Positive operators on three qubits: is AB + BA ≥ 0?

X, Y, Z are Pauli matrices, and a string is a product of them. Show that A and B are nonnegative, and decide whether AB + BA ≥ 0, as it would be for numbers.
  (a) A = 6 + 4X₂ − Z₃; B = 8 − 3X₁ − 3X₁Z₂ + 3Z₁Z₂
  (b) A = 4 + X₂ − 3Z₃; B = 6 + X₁ + 3X₁Z₂ − 4Z₁Z₂
  (c) A = 3 + 2X₂ − Z₃; B = 6 − X₁ + 3X₁Z₂ − 3Z₁Z₂
  (d) A = 5 + 3X₂ − 2Z₃; B = 5 + 2X₁ − X₁Z₂ − 3Z₁Z₂

Bounds are rounded outwards (lower ones down, upper ones up).

(a) A sum Σ aP of mutually anticommuting strings squares to Σ a², so it is at least −√(Σ a²). Splitting the terms into such groups,
  4X₂ − Z₃ ≥ −5 (term by term)
and A ≥ 1. Likewise
  −3X₁Z₂ + 3Z₁Z₂ ≥ −√(9 + 9) = −3√2
  −3X₁ ≥ −3
and B ≥ 5 − 3√2 ≥ 0.75. If A and B commuted, that would settle it. But AB − BA = 24iX₁Y₂ − 24iZ₁Y₂.

Anticommuting pairs drop out of the symmetric product: AB + BA = 96 − 24X₁X₂ + 64X₂ + 6X₁Z₃ + 6X₁Z₂Z₃ − 6Z₁Z₂Z₃ − 16Z₃ − 36X₁ − 36X₁Z₂ + 36Z₁Z₂. The question is whether M = AB + BA = 96 + 2H is nonnegative, where H = −12X₁X₂ + 32X₂ + 3X₁Z₃ + 3X₁Z₂Z₃ − 3Z₁Z₂Z₃ − 8Z₃ − 18X₁ − 18X₁Z₂ + 18Z₁Z₂.

Take the state (unnormalized, with Z = 1 on ↑):
  3|↑↑↑⟩ − |↑↓↑⟩ + 6|↓↑↑⟩ − 3|↓↓↑⟩ on sites 1, 2 and 3, with ⟨X₁⟩ = ⟨X₁Z₃⟩ = 42/55, ⟨X₂⟩ = −42/55, ⟨Z₃⟩ = 1, ⟨X₁X₂⟩ = −6/11, ⟨X₁Z₂⟩ = ⟨X₁Z₂Z₃⟩ = 6/11, ⟨Z₁Z₂⟩ = ⟨Z₁Z₂Z₃⟩ = −19/55
This gives ⟨H⟩ = −12·(−6/11) + 32·(−42/55) + 3·(42/55) + 3·(6/11) − 3·(−19/55) − 8 − 18·(42/55) − 18·(6/11) + 18·(−19/55) = −2789/55 ≤ −50.7090. Then ⟨M⟩ = 96 + 2·(−2789/55) = −298/55 ≤ −5.4181, so the inequality is false. M's least eigenvalue (uncertified) is about −5.635.

(b) Grouping the terms,
  X₂ − 3Z₃ ≥ −4 (term by term)
and A ≥ 0. Likewise
  3X₁Z₂ − 4Z₁Z₂ ≥ −√(9 + 16) = −5
  X₁ ≥ −1
and B ≥ 0. But AB − BA = −6iX₁Y₂ + 8iZ₁Y₂.

Now AB + BA = 48 + 2X₁X₂ + 12X₂ − 6X₁Z₃ − 18X₁Z₂Z₃ + 24Z₁Z₂Z₃ − 36Z₃ + 8X₁ + 24X₁Z₂ − 32Z₁Z₂. The question is whether M = AB + BA = 48 + 2H is nonnegative, where H = X₁X₂ + 6X₂ − 3X₁Z₃ − 9X₁Z₂Z₃ + 12Z₁Z₂Z₃ − 18Z₃ + 4X₁ + 12X₁Z₂ − 16Z₁Z₂.

Take the state:
  2|↑↑↑⟩ − |↑↓↑⟩ − |↓↓↑⟩ on sites 1, 2 and 3, with ⟨X₁⟩ = ⟨X₁Z₃⟩ = 1/3, ⟨X₂⟩ = ⟨X₁X₂⟩ = −2/3, ⟨Z₃⟩ = 1, ⟨X₁Z₂⟩ = ⟨X₁Z₂Z₃⟩ = −1/3, ⟨Z₁Z₂⟩ = ⟨Z₁Z₂Z₃⟩ = 2/3
This gives ⟨H⟩ = −2/3 + 6·(−2/3) − 3·(1/3) − 9·(−1/3) + 12·(2/3) − 18 + 4·(1/3) + 12·(−1/3) − 16·(2/3) = −26. Then ⟨M⟩ = 48 + 2·(−26) = −4, so the inequality is false. M's least eigenvalue is about −4.142.

(c) Grouping the terms,
  2X₂ − Z₃ ≥ −3 (term by term)
and A ≥ 0. Likewise
  3X₁Z₂ − 3Z₁Z₂ ≥ −√(9 + 9) = −3√2
  −X₁ ≥ −1
and B ≥ 5 − 3√2 ≥ 0.75. But AB − BA = −12iX₁Y₂ + 12iZ₁Y₂.

Now AB + BA = 36 − 4X₁X₂ + 24X₂ + 2X₁Z₃ − 6X₁Z₂Z₃ + 6Z₁Z₂Z₃ − 12Z₃ − 6X₁ + 18X₁Z₂ − 18Z₁Z₂. The question is whether M = AB + BA = 36 + 2H is nonnegative, where H = −2X₁X₂ + 12X₂ + X₁Z₃ − 3X₁Z₂Z₃ + 3Z₁Z₂Z₃ − 6Z₃ − 3X₁ + 9X₁Z₂ − 9Z₁Z₂.

Take the state:
  |↑↑↑⟩ + |↑↓↑⟩ − 3|↓↑↑⟩ + 5|↓↓↑⟩ on sites 1, 2 and 3, with ⟨X₁⟩ = ⟨X₁X₂⟩ = ⟨X₁Z₃⟩ = 1/9, ⟨X₂⟩ = −7/9, ⟨Z₃⟩ = 1, ⟨X₁Z₂⟩ = ⟨X₁Z₂Z₃⟩ = −4/9, ⟨Z₁Z₂⟩ = ⟨Z₁Z₂Z₃⟩ = 4/9
This gives ⟨H⟩ = −2·(1/9) + 12·(−7/9) + 1/9 − 3·(−4/9) + 3·(4/9) − 6 − 3·(1/9) + 9·(−4/9) − 9·(4/9) = −190/9 ≤ −21.1111. Then ⟨M⟩ = 36 + 2·(−190/9) = −56/9 ≤ −6.2222, so the inequality is false. M's least eigenvalue is about −6.230.

(d) Grouping the terms,
  3X₂ − 2Z₃ ≥ −5 (term by term)
and A ≥ 0. Likewise
  2X₁ − 3Z₁Z₂ ≥ −√(4 + 9) = −√13
  −X₁Z₂ ≥ −1
and B ≥ 4 − √13 ≥ 0.39. But AB − BA = 6iX₁Y₂ + 18iZ₁Y₂.

Now AB + BA = 50 + 12X₁X₂ + 30X₂ − 8X₁Z₃ + 4X₁Z₂Z₃ + 12Z₁Z₂Z₃ − 20Z₃ + 20X₁ − 10X₁Z₂ − 30Z₁Z₂. The question is whether M = AB + BA = 50 + 2H is nonnegative, where H = 6X₁X₂ + 15X₂ − 4X₁Z₃ + 2X₁Z₂Z₃ + 6Z₁Z₂Z₃ − 10Z₃ + 10X₁ − 5X₁Z₂ − 15Z₁Z₂.

Take the state:
  |↑↑↑⟩ + |↓↑↑⟩ − 2|↓↓↑⟩ on sites 1, 2 and 3, with ⟨X₁⟩ = ⟨X₁Z₂⟩ = ⟨X₁Z₃⟩ = ⟨X₁Z₂Z₃⟩ = 1/3, ⟨X₂⟩ = ⟨X₁X₂⟩ = −2/3, ⟨Z₃⟩ = 1, ⟨Z₁Z₂⟩ = ⟨Z₁Z₂Z₃⟩ = 2/3
This gives ⟨H⟩ = 6·(−2/3) + 15·(−2/3) − 4·(1/3) + 2·(1/3) + 6·(2/3) − 10 + 10·(1/3) − 5·(1/3) − 15·(2/3) = −29. Then ⟨M⟩ = 50 + 2·(−29) = −8, so the inequality is false. M's least eigenvalue is about −8.153.